Building Bazley's bound for ¹A′, ³A′ and ³A″ in BeLiHe⁷⁺ (equilateral triangle, R = 0.8 bohr)

Two electrons move in the continuum around fixed nuclei: Be, Li and He form an equilateral triangle of side R, where R = 0.8. In atomic units Ĥ = h₁ + h₂ + 1/r₁₂, with h = −∇²/2 − 4/r_Be − 3/r_Li − 2/r_He. Energies omit the nuclear repulsion, 6/0.8 + 8/0.8 + 12/0.8 = 32.5. The point group is Cs, with Be at (0.39, 0, 0), Li at (−0.35, 0.32, 0) and He at (−0.25, −0.48, 0). In each of the sectors ¹A′ (totally symmetric), ³A′ and ³A″ (transforming like z), the levels are E₀ ≤ E₁ ≤ …, with each multiplet counted once. Which configurations carry the lower bound on E₀?

Bounds are rounded outwards (lower ones down, upper ones up). Gaps and percentages come from the printed numbers.

The states of h below −2.02 are counted by the eigenvalues above 1 of its Birman–Schwinger kernel. Expanding that in 1950 Sturmians, with a bound on the rest, shows that eigenvalue number 30 is at most 0.96, so there are only 29: 19×a′ + 10×a″. Gaussian orbitals |i⟩ approximate those, and 5×a′ + 3×a″ more, marked °, allow for correlation. Bounds on their residuals prove h ≥ Σ eᵢ|i⟩⟨i| − 2.02(1 − P), where P projects on all 37. These are the main ones used below, with their radius about the centre of charge, their mean inverse distance from each kind of centre (which shows where they sit) and their e:

orbital | √⟨r²⟩ | ⟨1/r_Be⟩ | ⟨1/r_Li⟩ | ⟨1/r_He⟩ | e
1a′ | 0.513 | 3.50 | 1.69 | 1.46 | −14.820
2a′ | 0.657 | 2.08 | 2.78 | 1.36 | −10.748
3a′ | 0.777 | 1.34 | 1.47 | 2.36 | −8.554
1a″ | 0.893 | 1.33 | 1.22 | 1.15 | −6.984
4a′ | 1.3 | 1.20 | 0.94 | 0.87 | −5.720
5a′ | 1.1 | 1.20 | 1.21 | 1.04 | −5.010
6a′ | 1.3 | 1.03 | 1.05 | 1.08 | −4.815
2a″ | 1.3 | 0.95 | 0.94 | 0.83 | −4.333
7a′ | 1.5 | 0.91 | 0.94 | 0.72 | −4.304
4a″ | 1.9 | 0.71 | 0.67 | 0.64 | −3.522
10a′ | 2.4 | 0.64 | 0.55 | 0.53 | −3.031
10a″ | 3.3 | 0.43 | 0.42 | 0.41 | −2.108
20a′° | 1.5 | 1.74 | 1.31 | 1.06 | −1.465
24a′° | 1.4 | 2.84 | 1.52 | 1.08 | −0.377
13a″° | 1.7 | 1.57 | 1.17 | 1.02 | −0.305

Without repulsion a configuration has its bare energy, the sum of its e. A state with an electron outside P is only known to lie above −14.820 − 2.02 = −16.840, a ceiling on every bound from these orbitals. Bazley's projection restores part of the repulsion: by Cauchy–Schwarz, 1/r₁₂ is at least the operator that is (Q r₁₂ Q)⁻¹ on a set Q of configurations and 0 elsewhere, so that replacement lowers every level. A bound is set either by an eigenvalue of the matrix inside Q or by something left outside. Q starts from the lowest configuration. Each later step adds the lowest one outside if that holds the bound down, and otherwise the one that gains most at that step. The first few give a certificate: with their bare energies D on a diagonal and a rounded matrix M ≥ Q r₁₂ Q, completing squares in D + M⁻¹ − x leaves as many negative ones as there are eigenvalues below x. That is done with the exact M⁻¹ and shown rounded, without terms under 0.0005, and rounding M and x can leave it a little below the table's row for the same configurations. The conclusions use each table's last row, and not these short certificates.

¹A′ has 24·25/2 (a′⊗a′) + 13·14/2 (a″⊗a″) = 391 configurations. From above, 256 correlated Gaussians give −27.5402, which leaves 2.0998 to recover from bare (1a′)².

added to Q | its bare energy | bound set by | E₀ ≥ | recovered
(1a′)² | −14.820 − 14.820 = −29.640 | Q's matrix | −27.983 | 78.9%
(2a′)² | −10.748 − 10.748 = −21.496 | Q's matrix | −27.937 | 81.1%
1a′ 4a′ | −14.820 − 5.720 = −20.540 | Q's matrix | −27.894 | 83.2%
1a′ 2a′ | −14.820 − 10.748 = −25.568 | Q's matrix | −27.864 | 84.6%
1a′ 20a′° | −14.820 − 1.465 = −16.285 | Q's matrix | −27.846 | 85.4%
1a′ 10a′ | −14.820 − 3.031 = −17.851 | Q's matrix | −27.820 | 86.7%
1a′ 24a′° | −14.820 − 0.377 = −15.197 | Q's matrix | −27.811 | 87.1%
all 391 |  | Q's matrix | −27.690 | 92.9%

For the first three, with x = −27.896:

rows of M | rows of M⁻¹, to four decimals | diagonal of D + M⁻¹ − x
0.604  −0.125  −0.145 | 1.7590  0.2650  0.2022 | 0.0150
−0.125  0.790  0.052 | 0.2650  1.3094  −0.0249 | 7.7094
−0.145  0.052  1.193 | 0.2022  −0.0249  0.8639 | 8.2199

The quadratic form is about 8.220(v₃ + 0.025v₁ − 0.003v₂)² + 7.709(v₂ + 0.034v₁)² + 0.0009v₁². Outside Q nothing is below 1a′ 2a′ at −25.568, so E₀ ≥ −27.896, against the table's −27.894.

³A′ has 24·23/2 (a′⊗a′) + 13·12/2 (a″⊗a″) = 354 configurations. From above, 256 correlated Gaussians give −24.3356, which leaves 1.2324 to recover from bare 1a′ 2a′.

added to Q | its bare energy | bound set by | E₀ ≥ | recovered
1a′ 2a′ | −14.820 − 10.748 = −25.568 | Q's matrix | −24.480 | 88.3%
2a′ 4a′ | −10.748 − 5.720 = −16.468 | Q's matrix | −24.464 | 89.6%
2a′ 20a′° | −10.748 − 1.465 = −12.213 | Q's matrix | −24.456 | 90.2%
2a′ 10a′ | −10.748 − 3.031 = −13.779 | Q's matrix | −24.447 | 91.0%
2a′ 5a′ | −10.748 − 5.010 = −15.758 | Q's matrix | −24.439 | 91.6%
1a′ 6a′ | −14.820 − 4.815 = −19.635 | Q's matrix | −24.433 | 92.1%
1a′ 7a′ | −14.820 − 4.304 = −19.124 | Q's matrix | −24.427 | 92.6%
all 354 |  | Q's matrix | −24.374 | 96.9%

For the first three, with x = −24.458:

rows of M | rows of M⁻¹, to four decimals | diagonal of D + M⁻¹ − x
0.920  −0.139  −0.081 | 1.1129  0.1244  0.0815 | 0.0029
−0.139  1.358  −0.175 | 0.1244  0.7626  0.1045 | 8.7526
−0.081  −0.175  1.374 | 0.0815  0.1045  0.7459 | 12.9909

The quadratic form is about 12.991(v₃ + 0.006v₁ + 0.008v₂)² + 8.752(v₂ + 0.014v₁)² + 0.0007v₁². Outside Q nothing is below 1a′ 3a′ at −23.374, so E₀ ≥ −24.458, against the table's −24.456.

³A″ has 24·13 (a′⊗a″) = 312 configurations. From above, 256 correlated Gaussians give −20.6633, which leaves 1.1407 to recover from bare 1a′ 1a″.

added to Q | its bare energy | bound set by | E₀ ≥ | recovered
1a′ 1a″ | −14.820 − 6.984 = −21.804 | Q's matrix | −20.805 | 87.6%
1a′ 4a″ | −14.820 − 3.522 = −18.342 | Q's matrix | −20.783 | 89.5%
1a″ 4a′ | −6.984 − 5.720 = −12.704 | Q's matrix | −20.771 | 90.6%
1a′ 13a″° | −14.820 − 0.305 = −15.125 | Q's matrix | −20.761 | 91.4%
1a′ 10a″ | −14.820 − 2.108 = −16.928 | Q's matrix | −20.749 | 92.5%
2a′ 2a″ | −10.748 − 4.333 = −15.081 | Q's matrix | −20.742 | 93.1%
1a″ 20a′° | −6.984 − 1.465 = −8.449 | Q's matrix | −20.739 | 93.4%
all 312 |  | Q's matrix | −20.693 | 97.4%

For the first three, with x = −20.772:

rows of M | rows of M⁻¹, to four decimals | diagonal of D + M⁻¹ − x
1.002  −0.222  −0.144 | 1.0388  0.1227  0.0950 | 0.0068
−0.222  1.847  0.043 | 0.1227  0.5563  −0.0041 | 2.9863
−0.144  0.043  1.519 | 0.0950  −0.0041  0.6675 | 8.7355

The quadratic form is about 8.735(v₃ + 0.011v₁)² + 2.986(v₂ + 0.041v₁)² + 0.0008v₁². Outside Q nothing is below 1a′ 2a″ at −19.153, so E₀ ≥ −20.772, against the table's −20.771.

Taking out of the full Q every configuration with an orbital of one symmetry lowers the bounds by:

orbitals | ¹A′ | ³A′ | ³A″
a′ | 1.950 (to bare (1a′)²) | 1.194 (to bare 1a′ 2a′) | 1.111 (to bare 1a′ 1a″)
a″ | 0.027 | 0.004 | 1.111 (to bare 1a′ 1a″)

The full bounds took 20 s. In the vector that attains each (uncertified), the slack comes from the projected repulsion and from replacing h by e. Those two parts reach from the unrounded bound up to that vector's own true energy, and so need not add up to the gap to the Gaussians' upper bound. That gap is also given relative to the ionization energy (the ion's ground energy, from a separate trial function, less this level's upper bound: −14.811 + 27.540 = 12.729 for ¹A′, −14.811 + 24.335 = 9.524 for ³A′, −14.811 + 20.663 = 5.852 for ³A″).

sector | leading weights | true − projected repulsion | ⟨h₁ + h₂⟩ − bare | gap
¹A′ | (1a′)² 0.986, 1a′ 2a′ 0.0085, (2a′)² 0.0019 | 2.0092 − 1.8650 = 0.1442 | 0.0202 | 0.1498 (1.2%)
³A′ | 1a′ 2a′ 0.998, 1a′ 6a′ 0.00031, 2a′ 4a′ 0.00029 | 1.1974 − 1.1793 = 0.0181 | 0.0220 | 0.0384 (0.40%)
³A″ | 1a′ 1a″ 0.993, 1a′ 4a″ 0.0036, 1a′ 2a″ 0.00089 | 1.1031 − 1.0830 = 0.0201 | 0.0119 | 0.0297 (0.51%)